A quantum dot of 21 unit cubes in two layers

Layer 1:
A B · ·
C D E F
G H I J
K L · ·

Layer 2:
· M · ·
N O P Q
R S · ·
T U · ·

Layers are stacked along z, with x to the right and y up the page. Bound the lowest eigenvalue λ of the continuum −∇² in the union of A to U, with ψ = 0 on its surface. Which shared faces matter most to the lower bound?

Bounds are rounded outwards (lower ones down, upper ones up). Gaps and losses come from the printed bounds.

Enlarging the dot lowers λ, so the enclosing 4×4×2 box gives λ ≥ π²(1/16 + 1/16 + 1/4) ≥ 3.701. The ball of the same volume 21, with a radius just under 1.7115, lies lower too (Faber–Krahn), so λ ≥ π²/1.7115² ≥ 3.369. Along a wall-to-wall chord of length ℓ, the kinetic energy is at least π²/ℓ² per unit probability. Summed over the axis-parallel chords through a point, 1/ℓ² is 1/16 + 1/16 + 1/4 = 3/8 in C, D, G, H and O; 1/16 + 1/9 + 1/4 = 61/144 in N; 1/16 + 1/4 + 1/4 = 9/16 in B, E, F, K, L, S and U; 1/9 + 1/4 + 1/4 = 11/18 in R and T; 1/16 + 1/4 + 1 = 21/16 in A, I, J, M, P and Q. So λ ≥ 3π²/8 ≥ 3.701.

A plane section, which costs at least its own lowest level (certified separately), can replace two of the chords. Each cube then pays for its section and for the chord normal to it.

normal | sections and their lower bounds | a cheapest cube | λ ≥
x | BDHLMOSU 3.08; ACGKNRT 3.49; EIP, FJQ 9.58 | D: 3.08 + π²/16 | 3.69
y | CDEFNOPQ 3.08; GHIJRS 4.69; KLTU 4.93; ABM 9.58 | C: 3.08 + π²/16 | 3.69
z | ABCDEFGHIJKL 2.15; MNOPQRSTU 3.35 | B: 2.15 + π²/4 | 4.61

The inscribed 2×3×2 box CDGHKLNORSTU gives λ ≤ 11π²/18 ≤ 6.032. A better trial state mixes the normalized ground states of four boxes, each extended by zero: u₁ on CDGHKLNORSTU (2×3×2, level 6.032), u₂ on BDHLMOSU (1×4×2, level 12.96), u₃ on CDEFGHIJ (4×2×1, level 12.96) and u₄ on CDEFNOPQ (4×1×2, level 12.96). Where they overlap, (∫uᵢuⱼ, ∫∇uᵢ·∇uⱼ) is (0.534, 2.97) for u₁u₂; (0.291, 1.23) for u₁u₃; (0.214, 0.899) for u₁u₄; (0.295, 1.10) for u₂u₃; (0.335, 1.25) for u₂u₄; (0.360, 2.00) for u₃u₄. These are rounded to the safe side, and ψ = 20u₁ + u₂ + 2u₃ + u₄ has ∫ψ² ≥ 462.49 and ∫|∇ψ|² ≤ 2758.62, so λ ≤ 5.965.

Hersch's method gives each shared face its own number p, and adds p∫ψ² over that face to the energy on one side and −p∫ψ² on the other, which changes nothing in total. Each cube then separates into intervals with these Robin coefficients at their ends (∞ at walls), and λ is at least the lowest cube's level. The table gives each interval's two coefficients and its ground state, with rounded constants and coordinates measured within the cube, and adds up the exact levels, each rounded down.

cube | x ends: ground state | y | z | level ≥
A | (∞, −1.2): sinh(0.790x) | (−2, ∞): sinh(1.92(1−y)) | (∞, ∞): sin(πz) | −0.63 − 3.67 + 9.86 = 5.56
B | (1.2, ∞): sin(2.09(1−x)) | (−1.7, ∞): sinh(1.55(1−y)) | (∞, 0.7): sin(1.92z) | 4.37 − 2.42 + 3.68 = 5.63
C | (∞, −0.3): sin(1.35x) | (−0.3, 2): sin(0.831(1−y) + 0.39) | (∞, 0.2): sin(1.69z) | 1.82 + 0.68 + 2.85 = 5.35
D | (0.3, 1.6): cos(1.18x − 0.25) | (0, 1.7): cos(1.03y) | (∞, 0.2): sin(1.69z) | 1.39 + 1.05 + 2.85 = 5.29
E | (−1.6, 2.1): sinh(1.58(1−x) + 0.98) | (0.8, ∞): sin(1.96(1−y)) | (∞, 0.9): sin(1.99z) | −2.50 + 3.83 + 3.97 = 5.30
F | (−2.1, ∞): sinh(2.03(1−x)) | (1.5, ∞): sin(2.17(1−y)) | (∞, 1.5): sin(2.17z) | −4.12 + 4.72 + 4.72 = 5.32
G | (∞, −0.2): sin(1.43x) | (0.8, 0.3): cos(0.981y − 0.68) | (∞, −0.1): sin(1.50z) | 2.05 + 0.96 + 2.26 = 5.27
H | (0.2, 2.2): sin(1.22(1−x) + 0.51) | (1.1, 0): cos(0.890(1−y)) | (∞, 0.3): sin(1.74z) | 1.49 + 0.79 + 3.03 = 5.31
I | (−2.2, 1.8): cosh(2.21(1−x) + 1.1) | (∞, −0.8): sin(0.759y) | (∞, ∞): sin(πz) | −4.87 + 0.57 + 9.86 = 5.56
J | (−1.8, ∞): sinh(1.68(1−x)) | (∞, −1.5): sinh(1.29y) | (∞, ∞): sin(πz) | −2.82 − 1.66 + 9.86 = 5.38
K | (∞, −0.2): sin(1.43x) | (∞, −0.8): sin(0.759y) | (∞, 0.1): sin(1.63z) | 2.05 + 0.57 + 2.66 = 5.28
L | (0.2, ∞): sin(1.69(1−x)) | (∞, −1.1): sinh(0.553y) | (∞, 0.2): sin(1.69z) | 2.85 − 0.31 + 2.85 = 5.39
M | (∞, ∞): sin(πx) | (−2.3, ∞): sinh(2.25(1−y)) | (−0.7, ∞): sin(0.921(1−z)) | 9.86 − 5.06 + 0.84 = 5.64
N | (∞, −0.5): sin(1.17x) | (−0.2, ∞): sin(1.43(1−y)) | (−0.2, ∞): sin(1.43(1−z)) | 1.35 + 2.05 + 2.05 = 5.45
O | (0.5, 2.2): sin(1.37(1−x) + 0.56) | (0.1, 2.3): sin(1.18(1−y) + 0.47) | (−0.2, ∞): sin(1.43(1−z)) | 1.86 + 1.39 + 2.05 = 5.30
P | (−2.2, 1.8): cosh(2.21(1−x) + 1.1) | (∞, ∞): sin(πy) | (−0.9, ∞): sin(0.542(1−z)) | −4.87 + 9.86 + 0.29 = 5.28
Q | (−1.8, ∞): sinh(1.68(1−x)) | (∞, ∞): sin(πy) | (−1.5, ∞): sinh(1.29(1−z)) | −2.82 + 9.86 − 1.66 = 5.38
R | (∞, −0.3): sin(1.35x) | (0.7, 0.2): cos(0.889y − 0.67) | (0.1, ∞): sin(1.63(1−z)) | 1.82 + 0.78 + 2.66 = 5.26
S | (0.3, ∞): sin(1.74(1−x)) | (0.8, −0.1): cos(0.707y − 0.85) | (−0.3, ∞): sin(1.35(1−z)) | 3.03 + 0.49 + 1.82 = 5.34
T | (∞, −0.1): sin(1.50x) | (∞, −0.7): sin(0.921y) | (−0.1, ∞): sin(1.50(1−z)) | 2.26 + 0.84 + 2.26 = 5.36
U | (0.1, ∞): sin(1.63(1−x)) | (∞, −0.8): sin(0.759y) | (−0.2, ∞): sin(1.43(1−z)) | 2.66 + 0.57 + 2.05 = 5.28

Hence λ ≥ 5.26, set by R, which beats the planes' 4.61. Subdividing tightens this. Each row below uses the optimal p on its grid for the lower bound, and Rayleigh–Ritz with piecewise triquadratic functions for the upper one. Graded parts grow as 1:3:5 from both ends.

parts per side | numbers p | functions | lower | upper | gap/upper | time
1 | 35 | 75 | 5.34 | 5.68 | 6.0% | 20 ms
2 equal | 392 | 935 | 5.42 | 5.61 | 3.4% | 90 ms
4 equal | 3584 | 9039 | 5.499 | 5.590 | 1.6% | 1.5 s
4 graded | 3584 | 9039 | 5.523 | 5.584 | 1.1% | 1.5 s
6 graded | 12600 | 32375 | 5.549 | 5.580 | 0.56% | 16 s

The undivided cubes give 5.340 with optimal p. Here one face at a time is held at p = 0, a plain Neumann cut, and the others are re-optimized.

face | size of its best p | λ ≥ | loss
H–I | 2.30 | 5.121 | 0.219
O–P | 2.20 | 5.166 | 0.174
M–O | 2.37 | 5.180 | 0.160
D–E | 1.55 | 5.198 | 0.142
B–D | 1.80 | 5.200 | 0.140
H–L | 1.04 | 5.254 | 0.086
A–C | 2.00 | 5.278 | 0.062
S–U | 0.83 | 5.295 | 0.045
R–T | 0.79 | 5.302 | 0.038
G–K | 0.76 | 5.305 | 0.035
N–O | 0.52 | 5.307 | 0.033
H–S | 0.29 | 5.315 | 0.025
C–D | 0.39 | 5.316 | 0.024
A–B | 1.27 | 5.323 | 0.017

No other face costs more than the last row.